Spin conditions in density-matrix bounds: the ozonide ion (O₃⁻) with O1–O2 at 2.3 Å, (5e, 5o)

The model geometry is C2v, with these bond lengths in Å: O1–O2, O2–O3 1.33. Angle: O1–O2–O3 116°. From there O1–O2 is set to 2.3 Å, the pieces moving rigidly. H is the Coulomb Hamiltonian of 5 electrons in the 5 natural orbitals of a ²A″ CASSCF/def2-SVP solution, with 10 inner orbitals (8 a′, 2 a″) kept full. This finite model is defined by its integrals in double precision, and its lower bounds say nothing about the continuum.

Orbitals (Cs labels; main atomic weights):
1 (a′): σ(O2–O3); O3 2p 50%, O2 2p 48%
2 (a′): σ(O1–O2); O2 2p 58%, O1 2p 37%
3 (a″): π*(O2–O3); O3 2p 84%, O2 2p 16%
4 (a′): σ*(O1–O2); O1 2p 61%, O2 2p 32%
5 (a′): σ*(O2–O3); O2 2p 42%, O3 2p 39%

The determinant Φ with occupations |22100⟩ and unpaired spins up lies at −223.9935 hartree. E is H's lowest doublet eigenvalue, in millihartree (mEh) from there, and −E will be called the correlation energy. How much does each way of imposing the spin tighten the lower bound, and can the bounds order the doublet and the quartet of this H?

Energy bounds are rounded outwards (lower ones down, upper ones up). The gaps and percentages that follow come from the printed numbers.

⟨H⟩ is linear in the one- and two-electron density matrices (the moments), so its minimum under conditions that every state obeys is a lower bound, here certified in interval arithmetic. The minimizing moments are called the optimum. With annihilators a, occupations n = a†a and their total N, ⟨B†B⟩ ≥ 0 for any linear combination B of monomials aa (D), a†a† (Q) or a†a (G). For aaa (T1) or a†aa (T2), the three-electron terms cancel in ⟨B†B + BB†⟩ ≥ 0. T2′ is ⟨B†B + CC†⟩ ≥ 0, where C is of type a†aa and B adds single annihilators to it.

Full CI (35 ²A″ functions) gives a state Ψ with the leading weights |22100⟩ 0.779, |20120⟩ 0.179, |21110⟩ 0.017, |02102⟩ 0.016, |00122⟩ 0.0044, |11111⟩ 0.0028 and occupations 1.953, 1.612, 1.000, 0.388, 0.047. Ψ proves E ≤ −163.056 and is numerically exact, so a lower bound's gap to that is its own slack. The lowest quartet (⁴A″, led by |21110⟩ 0.975, |01112⟩ 0.022) is at most −122.959 and the lowest sextet (⁶A″, led by |11111⟩ 1.00) is at most 396.0.

With only ⟨X(N − 5)⟩ = 0, for X = 1 or a†a, every spin is admitted. ⟨X(S_z − 1/2)⟩ = 0 admits every S ≥ 1/2. ⟨S²⟩ = 3/4 can also be put on spin-averaged moments. One can also fix ⟨S²⟩ together with any S_z of the doublet. In the top component, S_z = 1/2, which is Ψ's and has 3 ↑ and 2 ↓ electrons, ⟨S₋S₊⟩ = 3/4 − 1/2×3/2 = 0, so ⟨XS₊⟩ = 0 as well.

Lower bounds on E, with gaps over the correlation energy:
imposed | moments | DQG | DQG+T1 | DQG+T1+T2′ | seconds | ⟨S²⟩ at DQG
no spin | 118 | −170.38 (4.5%) | −163.979 (0.57%) | −163.189 (0.082%) | 0.07/0.09/0.3 | 0.88
S², averaged | 118 | −170.06 (4.3%) | −163.873 (0.50%) | −163.181 (0.077%) | 0.06/0.09/0.3 | 0.75
S_z = 1/2 alone | 273 | −166.94 (2.4%) | −163.346 (0.18%) | −163.122 (0.040%) | 0.2/0.3/0.9 | 0.76
S², S_z = 1/2, S₊ | 273 | −166.79 (2.3%) | −163.342 (0.18%) | −163.117 (0.037%) | 0.1/0.3/1.2 | 0.75

The top component closes 47% of the averaged DQG gap.

With S_z = 1/2 alone, the DQG optimum breaks ⟨XS₊⟩ = 0 for X = a†₃↓a₃↑.
term of XS₊ | Ψ | that optimum
a†₁↑a†₃↓a₃↑a₁↓ | 0.000 | −0.001
a†₂↑a†₃↓a₃↑a₂↓ | −0.006 | −0.005
n₃↓ − n₃↑n₃↓ | 0.012 | 0.017
a†₃↓a†₄↑a₄↓a₃↑ | −0.006 | −0.005
a†₃↓a†₅↑a₅↓a₃↑ | 0.000 | 0.001
sum | 0.000 | 0.007

Even in the top component, the DQG optimum violates T1, for example on orbitals 1 [σ(O2–O3)], 2 [σ(O1–O2)], 4 [σ*(O1–O2)] and 5 [σ*(O2–O3)]. Take B₁ = a₄↓a₁↓a₁↑ and B₂ = a₅↓a₂↓a₁↑ (braces are anticommutators).
rounded mean of | Ψ | DQG
{B₁†, B₁} = n₁↑n₁↓n₄↓ + (1−n₁↑)(1−n₁↓)(1−n₄↓) = 1 − n₁↑ − n₁↓ − n₄↓ + n₁↑n₁↓ + n₁↑n₄↓ + n₁↓n₄↓ | 0.198 | 0.193
{B₂†, B₂} = n₁↑n₂↓n₅↓ + (1−n₁↑)(1−n₂↓)(1−n₅↓) | 0.002 | −0.001
{B₁†, B₂} = [n₁↑ + (1−n₁↑)]a†₁↓a†₄↓a₅↓a₂↓ = a†₁↓a†₄↓a₅↓a₂↓ | 0.015 | 0.025
The last column's −0.001 for B₂ is already impossible, and the cross term makes it worse. For B = B₁ − 5B₂, ⟨B†B + BB†⟩ = 0.193 − 25×0.001 − 10×0.025 = −0.082, against 0.098 in Ψ. Alone, this 2×2 block gives E ≥ −166.75, closing 1.1% of the gap.

There too, the DQG optimum violates T2, for example on orbitals 1 [σ(O2–O3)], 2 [σ(O1–O2)], 4 [σ*(O1–O2)] and 5 [σ*(O2–O3)]. Take B₁ = a†₅↓a₄↓a₁↑ and B₂ = a†₁↓a₂↓a₁↑.
rounded mean of | Ψ | DQG
{B₁†, B₁} = n₁↑n₄↓(1−n₅↓) + (1−n₁↑)(1−n₄↓)n₅↓ = n₅↓ + n₁↑n₄↓ − n₁↑n₅↓ − n₄↓n₅↓ | 0.200 | 0.193
{B₂†, B₂} = n₁↑(1−n₁↓)n₂↓ + (1−n₁↑)n₁↓(1−n₂↓) | 0.003 | −0.001
{B₁†, B₂} = [n₁↑ + (1−n₁↑)]a†₁↓a†₄↓a₅↓a₂↓ = a†₁↓a†₄↓a₅↓a₂↓ | 0.015 | 0.025
The last column's −0.001 for B₂ is already impossible, and the cross term makes it worse. For B = B₁ − 5B₂, ⟨B†B + BB†⟩ = 0.193 − 25×0.001 − 10×0.025 = −0.082, against 0.125 in Ψ. Alone, this 2×2 block gives E ≥ −166.75, closing 1.1% of the gap.

With averaged moments, the DQG optimum violates T1, for example on orbitals 2 [σ(O1–O2)], 3 [π*(O2–O3)] and 4 [σ*(O1–O2)]. Take B₁ = a₄↓a₄↑a₃↑ and B₂ = a₄↑a₃↓a₂↑.
rounded mean of | averaged Ψ | DQG
{B₁†, B₁} = n₃↑n₄↑n₄↓ + (1−n₃↑)(1−n₄↑)(1−n₄↓) = 1 − n₃↑ − n₄↑ − n₄↓ + n₃↑n₄↑ + n₃↑n₄↓ + n₄↑n₄↓ | 0.490 | 0.475
{B₂†, B₂} = n₂↑n₃↓n₄↑ + (1−n₂↑)(1−n₃↓)(1−n₄↑) | 0.012 | 0.028
{B₁†, B₂} = −[n₄↑ + (1−n₄↑)]a†₃↑a†₄↓a₃↓a₂↑ = −a†₃↑a†₄↓a₃↓a₂↑ | 0.070 | 0.150
In the last column the cross term's size exceeds the Cauchy–Schwarz limit √(0.475×0.028) = 0.115. For B = B₁ − 3B₂, ⟨B†B + BB†⟩ = 0.475 + 9×0.028 − 6×0.150 = −0.173, against 0.178 in the averaged Ψ.

The quartet is bounded with averaged moments and ⟨S²⟩ = 15/4. With the top component's bounds and the two trial energies, that encloses its height above the doublet.
conditions | quartet ≥ | at least | at most
DQG | −129.08 | −129.08 − (−163.056) = 33.976 | −122.959 − (−166.79) = 43.831
DQG+T1 | −123.161 | −123.161 − (−163.056) = 39.895 | −122.959 − (−163.342) = 40.383
DQG+T1+T2′ | −122.966 | −122.966 − (−163.056) = 40.090 | −122.959 − (−163.117) = 40.158
DQG proves that the doublet is the lower of the two in these orbitals, and the last rung pins the splitting to a width of 0.068, or 0.17% of the trial energies' difference.